A Delsarte–Yudin test of the axes through a Reed–Solomon code of length 10 and dimension 2 over GF(9) as a ground state of exp(−4r²) on ℝP⁷⁹

N = 81 undirected axes in ℝ⁸⁰ act as classical particles. Two at an angle θ have the distance r = sin θ. The energy E sums exp(−4r²) over all 3240 pairs, and E₀ is its minimum. The candidate is the axes through the values of all polynomials of degree below 2 over GF(9) at 9 fixed points, followed by the coefficient of degree 1, with each symbol replaced by a vertex of a regular simplex in ℝ⁸ centred at 0 and the whole vector normalized.

Bounds are rounded outwards (lower ones down, upper ones up).

Words that differ in w places have the inner product 1 − (9/80)w. Any 2 symbols determine a word, so inclusion–exclusion counts its partners as 80 at w = 9. For axes these inner products are squared.

With t = cos²θ, a pair has f(t) = exp(4t − 4). The zonal polynomials of ℝP⁷⁹ are P₁ = (80t − 1)/79, P₂ = (2296t² − 164t + 1)/2133, P₃ = (211904t³ − 36120t² + 1260t − 5)/177039, … Decimals are calculated from unrounded values, and then rounded.
t | partners n | f | P₁ | P₂ | P₃
1/6400 | 80 | 0.01832709 | −1/80 | 2339/5120000 | −2.7135×10⁻⁵
So E/N = ½ Σ n f = 0.7330836. The candidate's structure factors S_k = 1 + Σ n P_k are S₁ = 0, S₂ = 66339/64000, S₃ = 0.99783, so it's a 1-design. Any configuration's S_k are sums of squares, and for h = Σ c_k P_k,
2E/N = 81c₀ − h(1) + Σ n (f − h) + Σ_(k≥1) c_k S_k.
A bound needs h ≤ f and c₁, c₂, … ≥ 0.

Equality needs h to touch f at the candidate's value of t, tangentially. That takes degree 1, which the design's strength covers. At t = 1/6400, f = 0.01832709 and f′ = 0.073308359, so the tangent is h = 0.01923199 + 0.072392004 P₁. The slack f − h = (t − 1/6400)² f⁽²⁾(ξ)/2 is nonnegative, like every derivative of f.

Hence E₀/N ≥ (81c₀ − h(1))/2 ≈ (81 × 0.01923199 − 0.091623994)/2. Both slack sums vanish exactly on the candidate, so it is a ground state, and 0.7330835 ≤ E₀/N ≤ 0.7330836. Newton's products have no negative coefficient on P₁, P₂, …, so the proof works for every f with nonnegative derivatives: the candidate is universally optimal in Cohn and Kumar's sense.